Quantum bond vibrations in an acyclic C₁₁H₁₃⁺ skeleton

In a Su–Schrieffer–Heeger model without Coulomb terms, 10 π electrons in all, each of spin ½, move on 11 carbon atoms, bonded along 1–2–3–4–5–6–7–8–9–10, 8–11. The one-electron matrix h has −t on each of the 10 bonds, and each t is the coordinate of its own untruncated oscillator, with the potential (t − 1)²/κ and the quantum ω. In units of an unstrained bond's hopping, κ = 0.5 and ω = 0.2. Enclose the ground energy E, counted from the free oscillators' zero-point energy.

Bounds are rounded outwards (lower ones down, upper ones up), and both terms of a bond's energy are rounded so as to lower it. The tables' gaps come from the printed numbers.

At t = 1, det(x + h) = x(x¹⁰ − 10x⁸ + 35x⁶ − 51x⁴ + 29x² − 5). The occupied Hückel levels are −2.011, −1.769, −1.342, −0.850, −0.551, which give −13.046. A Lewis structure that doubles 2–3, 4–5, 6–7, 8–11, 9–10, at t = 1.5, gives E ≤ −5·2.5 = −12.5.

At any geometry the electrons' energy is at least −tr|X| − μ, with X = h − μ, and tr|X| ≤ tr(A + XA⁻¹X)/2 for every matrix A > 0. That is quadratic in the t's, so H lies above a set of softened harmonic oscillators. For μ = 0 and a diagonal A, each atom adds −A/2. A bond gains −ct², with c the mean of 1/A on its two atoms, and its ground energy is −c/(1 − κc) + (ω/2)(√(1 − κc) − 1).
A = 1.9, as in McClelland's bound, gives E ≥ −11·0.95 − 10(0.7143 + 0.0142) = −17.735. Better, take A = 1.4 on the three atoms with one bond, 1.9 on the seven atoms with two bonds and 2.3 on the one atom with three bonds:
two bonds of type 1–2: c = 165/266, 1 − κc = 367/532, energy −0.8992 − 0.017
one bond of type 1–3: c = 185/322, 1 − κc = 459/644, energy −0.8062 − 0.0156
five bonds of type 2–2: c = 10/19, 1 − κc = 14/19, energy −0.7143 − 0.0142
two bonds of type 2–3: c = 210/437, 1 − κc = 332/437, energy −0.6326 − 0.0129
So E ≥ −(3·1.4 + 7·1.9 + 1·2.3)/2 − 2·0.9162 − 1·0.8218 − 5·0.7285 − 2·0.6455 = −17.4877.

From above, relaxing the bonds to t = 1 + κp, with p the bond order, moves the levels to −2.61, −2.32, −1.80, −1.23, −0.83, at an elastic cost of 2.281. From the unrounded levels, that determinant gives E ≤ −15.306, and mixing in states with one phonon and one electron–hole pair gives E ≤ −15.355 (30 ms). The unrounded levels' HOMO–LUMO gap goes from 0.551 to 0.831. The tables give upper minus lower bound relative to the upper bound's gain over Hückel, here 2.309. The choice A = |X|, with μ at the Fermi level, makes the inequality exact at one geometry. At the relaxed one its diagonal is 1.30, 1.83, 1.65, 1.74, 1.67, 1.75, 1.62, 2.09, 1.78, 1.38, 1.20. The first two rows are worked above, and each later bound is a separate certificate with a full matrix A.
A | E ≥ | gap
a number | −17.735 | 103%
by number of bonds | −17.4877 | 92%
|X| with every t ≈ 1.33 | −15.742 | 17%
|X| at the relaxed geometry | −15.567 | 9.2%
optimized (30 ms) | −15.555 | 8.7%

At the relaxed geometry the comparison potential touches the true one and is convex, so for classical nuclei that geometry is the global minimum (to 10⁻⁶ in energy). The optimized A leaves frequencies of 0.64, 0.66, 0.68, 0.71, 0.74, 0.79, 0.82, 0.84, 0.86, 0.87 times ω. Against the determinant it loses 0.249, 4.0% of that in the potential's minimum and 96.0% in zero-point energy, while the phonon admixture gains 0.049. Uncertified:
bonds | Hückel p | relaxed t | mean t in the lower bound
1–2 | 0.83 | 1.43 | 1.42
2–3 | 0.53 | 1.24 | 1.25
3–4 | 0.68 | 1.35 | 1.34
4–5 | 0.62 | 1.30 | 1.30
5–6 | 0.61 | 1.30 | 1.30
6–7 | 0.70 | 1.36 | 1.35
7–8 | 0.49 | 1.23 | 1.23
8–9 | 0.40 | 1.17 | 1.18
8–11 | 0.76 | 1.40 | 1.39
9–10 | 0.91 | 1.47 | 1.46

one change | range of relaxed t | E ≥, relaxed A | E ≥, optimized A | E ≤ | gap
ω = 0.03 | as above | −15.346 | −15.345 | −15.314 | 1.4%
ω = 0.3 | as above | −15.698 | −15.673 | −15.376 | 13%
ω = 0.5 | as above | −15.958 | −15.898 | −15.412 | 21%
ω = 1 | as above | −16.610 | −16.418 | −15.483 | 38%
κ = 0.1 | 1.04 to 1.09 | −13.555 | −13.554 | −13.506 | 10%
κ = 0.2 | 1.08 to 1.18 | −14.060 | −14.058 | −13.968 | 9.8%
κ = 0.3 | 1.11 to 1.28 | −14.564 | −14.559 | −14.429 | 9.4%
κ = 1.2 | 1.34 to 2.15 | unstable | −19.026 | −18.621 | 7.3%
κ = 1.5 | 1.40 to 2.45 | unstable | −20.520 | −20.034 | 7.0%